Vibrational levels v = 0 to 7 of ²³Na¹¹⁵In

The ¹Σ⁺ state of ²³Na¹¹⁵In, not rotating, is modelled in cm⁻¹ on the whole line by

H = −0.5492 d²/dx² + V, V = 9470y² − 400y⁴ − 200y⁵ + 1100y⁶, y = 1 − e⁻ˣ < 1.

Here x = 0.79(r − 3.248) for a bond length r in Å, and the reduced mass 19.157 u gives the kinetic coefficient K = 0.5492. V was fitted to CCSD(T)/def2-TZVPP energies from 2.84 to 3.83 Å (rms error 0.2 cm⁻¹ about its unrounded minimum) and made to keep a single well outside that range; the rounded numbers define H.

Enclose the eigenvalues E₀ < … < E₇. Could a single Morse curve have these 8 levels? All claims are about this model, not about experiment.

Bounds, including derived ones and any figure marked "at least", are rounded outwards (lower ones down, upper ones up). Unless stated otherwise, widths and differences come from the printed numbers.

A lower bound on E₇ from a trial function needs one on E₈ first. The Morse curve M = 9420(y − 0.0002)² − 1 lies under V, since V − M ≈ 0.9996 + 3.768y + 50y² − 400y⁴ − 200y⁵ + 1100y⁶ is never negative for y ≤ 1 (Sturm's theorem). Its levels, 143.8248(v + ½) − 0.5492(v + ½)² − 1, are lower bounds by the min–max principle: E₀ ≥ 70.7, E₁ ≥ 213.5, E₂ ≥ 355.1, E₃ ≥ 495.6, E₄ ≥ 635.0, E₅ ≥ 773.4, E₆ ≥ 910.6, E₇ ≥ 1046.7 and E₈ ≥ 1181.8.

As trial functions take φ_v = exp(−(130.592 − v)x − 131.1e⁻ˣ) L_v^(261.184 − 2v)(262.2e⁻ˣ), with L a Laguerre polynomial. They are the eigenfunctions of a Morse curve close to 9439.2(y − 6.1×10⁻⁵)², and their mean energies ε and variances σ² are rational. Kato's inequalities, ε − σ²/(β − ε) ≤ E_v ≤ ε + σ²/(ε − α) for E_(v−1) ≤ α < ε < β ≤ E_(v+1), pass each level's best bound so far to its neighbour. Going down, the first step is 1049.350702 − 0.14401/(1181.8 − 1049.350702) for E₇. Going up from E₀ ≤ 71.96384, the first step is 215.035887 + 0.04474/143.072047 for E₁.

v | ε | σ² | lower | upper
0 | 71.963830 | 0.02018 | 71.96368 | 71.96384
1 | 215.035887 | 0.04474 | 215.03557 | 215.03620
2 | 356.949290 | 0.07171 | 356.94878 | 356.94980
3 | 497.710293 | 0.08217 | 497.70970 | 497.71088
4 | 637.325017 | 0.07681 | 637.32446 | 637.32557
5 | 775.799446 | 0.06967 | 775.79893 | 775.79995
6 | 913.139433 | 0.08313 | 913.13882 | 913.14004
7 | 1049.350702 | 0.14401 | 1049.34961 | 1049.35176

Lehmann's method uses all functions at once: if (H − λ)(H − 1181.8) is negative on a j-dimensional space, at least j levels lie between λ and 1181.8, and as at most 8 lie below that, E_(8−j) > λ. Take exp(−(123.592 + k)x − 131.1e⁻ˣ) for k = 0, …, N − 1, which span φ₀ to φ₇ at N = 8. With Ritz values from above, the widths for some of the levels, in parts per million of the fundamental (143.1 cm⁻¹), are as follows. The first row is the table above, and the others are taken before rounding. Only the first row's time includes optimizing the exponents.

functions | E₀ | E₁ | E₃ | E₅ | E₆ | E₇ | time
one each | 1.1 | 4.4 | 8.2 | 7.1 | 8.5 | 15 | 900 ms
N = 8 | <0.001 | <0.001 | 0.025 | 0.69 | 1.6 | 6.1 | 7 ms
N = 12 | <0.001 | <0.001 | <0.001 | 0.0016 | 0.065 | 0.95 | 10 ms
N = 16 | <0.001 | <0.001 | <0.001 | <0.001 | <0.001 | <0.001 | 20 ms

For v = 4 and 5, ε is provably below E_v (by up to 4.3×10⁻⁵), so the mean alone would have been a false upper bound. The best of these enclosures for ²³Na¹¹⁵In, rounded outwards, are:

v | E_v | E_v − 2E_(v−1) + E_(v−2)
0 | [71.96373, 71.96374] | –
1 | [215.03575, 215.03576] | –
2 | [356.94921, 356.94922] | [−1.15858, −1.15854]
3 | [497.71029, 497.71030] | [−1.15240, −1.15236]
4 | [637.32506, 637.32507] | [−1.14633, −1.14629]
5 | [775.79946, 775.79947] | [−1.14039, −1.14035]
6 | [913.13932, 913.13933] | [−1.13456, −1.13452]
7 | [1049.35036, 1049.35037] | [−1.12884, −1.12880]

A Morse spectrum has equal second differences, so these levels are not one. Extrapolating it from the lowest three gives 21E₂ − 35E₁ + 15E₀ for v = 7. That lies in [1049.13776, 1049.13847], and is too low by at least 0.21 cm⁻¹.

Gaps and ratios use the printed bounds unless stated. Intermediate decimals and uncertified values are each rounded from full precision.